Boundary terms in a cluster bound for the Kondo–Heisenberg model on the diamond lattice at n = 1

Spin-½ electrons move on an infinite three-dimensional lattice with sites A and B in each cell. Each site i also has a localized spin ½, labelled i′. Each cell's bonds, with the far end's cell offset in brackets, are A–B, B–A(1,0,0), B–A(0,1,0), B–A(0,0,1). Each site has four bonds.

  H = Σ_bonds [−t T_ij + J′ S_i′·S_j′] + Σ_sites J_K S_i·S_i′,

with T_ij = Σ_σ (c†_iσ c_jσ + h.c.) and S_i the spin at i. Here t = 1, J′ = 2 and J_K = 4. There is n = 1 electron per site, and e is the ground-state energy per site.

Take the cluster A001 B001 B010 A011, with sites numbered 1 to 4 in that order. Sites are named by position, so B100 is site B of cell (1,0,0). Which equalities between the means of equivalent operators raise its lower bound on e most, starting from equal weights?

Bounds are rounded outwards (lower ones down, upper ones up). Gaps and percentages come from the printed numbers.

Averaging a ground state over the lattice's symmetries keeps its energy and gives equivalent terms equal means. All sites are equivalent. So if a cluster operator h has the same total coefficient, for each type of term, as one cell of H, then 2e = ⟨h⟩, which is at least the lowest level λ of h over all sectors of particle number and Sᶻ. Particle–hole symmetry makes a chemical potential unnecessary. A cluster's means refer to the lowest state of h, or to a mixture if there are several. The cluster has the bonds 12 24 34. Equal weights give
  h = −(4/3)(T_12 + T_24 + T_34) + 2(S_1·S_1′ + S_2·S_2′ + S_3·S_3′ + S_4·S_4′) + (8/3)(S_1′·S_2′ + S_2′·S_4′ + S_3′·S_4′),
and e ≥ −5.5510. The largest sector has 346 states. Some of the means that should agree are (uncertified)
  S_1·S_1′ −0.298, S_2·S_2′ −0.205;
  T_12 1.547, T_24 0.904;
  S_1′·S_2′ −0.563, S_2′·S_4′ −0.284.

Upper bounds come from trial states. Uncorrelated sites, filled at random so as to minimize just the on-site terms, have energy −3. A Fermi sea among frozen local spins (hardly any net spin) gives e ≤ −3.1101. Separate rods holding 5/8 of the bonds, in matrix-product states of bond dimension 120, give e ≤ −3.5040. A gap is the distance from a lower bound to −3.5040, relative to the energy −3 + 3.5040 = 0.5040 gained over the uncorrelated sites.

If operators F and G are equivalent in the lattice, a multiple of F − G may be added to h, and the best one forces ⟨F⟩ = ⟨G⟩. Below, operators are averaged over the permutations generated by (1 3)(2 4). We write q_i = n_i − 1, P_ij = c†_i↑ c†_i↓ c_j↓ c_j↑ + h.c. and Y_ij = Σ_σ (c†_iσ c_jσ + h.c.)(n_i,−σ − n_j,−σ)². For the five types of operator whose means disagree most, among simple ones on up to three orbitals, imposing just the most violated relation gives
  Y_12 − Y_24, with mean 0.794: e ≥ −5.4716;
  T_12 − T_24, with mean 0.643: e ≥ −5.4835;
  q_2² T_34 − q_1² T_24, with mean 0.344: e ≥ −5.4556;
  S_2′·S_4′ − S_1′·S_2′, with mean 0.279: e ≥ −5.4880;
  P_12 − P_24, with mean 0.191: e ≥ −5.4974.
Each step below makes such trials and keeps the best, reoptimizing all coefficients. An arrow is a translation, and ~ another symmetry.
step | F | G | their sites | ⟨F⟩, ⟨G⟩ before | both after | lower bound | its rise as a share of the starting gap
1 | q_2² T_34 | q_1² T_24 | B001 B010 A011 ~ A001 B001 A011 | 0.609, 0.265 | 0.490 | −5.4556 | 4.7%
2 | S_2′·S_4′ | S_1′·S_2′ | B001 A011 ~ A001 B001 | −0.283, −0.562 | −0.439 | −5.3934 | 3.0%
3 | S_2·S_2′ | S_1·S_1′ | B001 ~ A001 | −0.203, −0.365 | −0.221 | −5.2682 | 6.1%
4 | T_12 | T_24 | A001 B001 ~ B001 A011 | 1.440, 1.021 | 1.262 | −5.1926 | 3.7%
5 | S_1·S_4′ | S_1′·S_4 | A001 A011 ~ A001 A011 | −0.091, −0.109 | −0.100 | −5.1908 | 0.1%
6 | q_1² S_1′·S_2′ | q_2² S_1′·S_2′ | A001 B001 ~ B001 A001 | −0.192, −0.196 | −0.195 | −5.1906 | 0.01%

At step 3 the largest mismatch, 0.166 between Y_12 and Y_24, would have gained 0.0053, against 0.1252 for the one kept. Steps 1, 5 and 6 bring in operators that h did not contain. Rounded to three decimals, the final certificate adds to h
  −0.012(q_2² T_34 − q_1² T_24) + 1.332(S_2′·S_4′ − S_1′·S_2′) + 3.559(S_2·S_2′ − S_1·S_1′) + 0.672(T_12 − T_24) + 0.428(S_1·S_4′ − S_1′·S_4) + 0.256(q_1² S_1′·S_2′ − q_2² S_1′·S_2′).
With 0, 1, 2, … electrons the lowest levels are about −4.00, −6.92, −9.59, −9.97, −10.381, −9.97, −9.59, −6.92, −4.00. The proved minimum gives e ≥ −10.3811/2 ≥ −5.1906.

Optimizing the weights of H's terms imposes 3 relations and gives −5.1927. Whole families (on any orbitals, primed or not), with X_ij = Σ_σ (c†_iσ c_jσ + h.c.)(n_i,−σ − ½) and S_ij = ½ c†_i σ c_j + h.c. (σ being the Pauli matrices), add to that:
family | more relations | lower bound | share of that gap closed
+ S_i·S_j | 4 | −5.1907 | 0.1%
+ q_k² S_i·S_j | 14 | −5.1913 | 0.1%
+ the families on up to two orbitals together | 10 | −5.1906 | 0.1%
+ the families on up to three orbitals together | 26 | −5.1905 | 0.1%
The single families' largest mismatches at the optimized weights are S_1·S_4′ −0.092 against S_1′·S_4 −0.109; q_2² S_2′·S_3 −0.039 against q_1² S_1′·S_4 −0.045.
The families X_ij, q_k² T_ij, q_i², q_i² q_j², q_i q_j, P_ij, Y_ij and S_k·S_ij, with eight relations in all, gain next to nothing alone and have no row. The last row took 0.2 s from a warm start, and the six chosen relations reach 99.97% of its gain over their starting point.

The gap 1.6865 of the best bound splits among the terms of H by the difference of their uncertified means:
term | coefficient per site | mean in the bound | in the best trial state | part of the gap
S_i·S_i′ | 4 | −0.22234 | −0.58502 | −1.4507
T_ij | −2 | 1.26587 | 0.35342 | 1.8249
S_i′·S_j′ | 4 | −0.44233 | −0.11429 | 1.3122
These approximate parts add up to 1.6864.

Result: −5.1905 ≤ e ≤ −3.5040, a gap of 335%. The lower bound comes from adding the families on up to three orbitals together, by a separate certificate that is not shown. The best mean-field energy found, −3.1101, is too high by 0.3939 to 2.0804.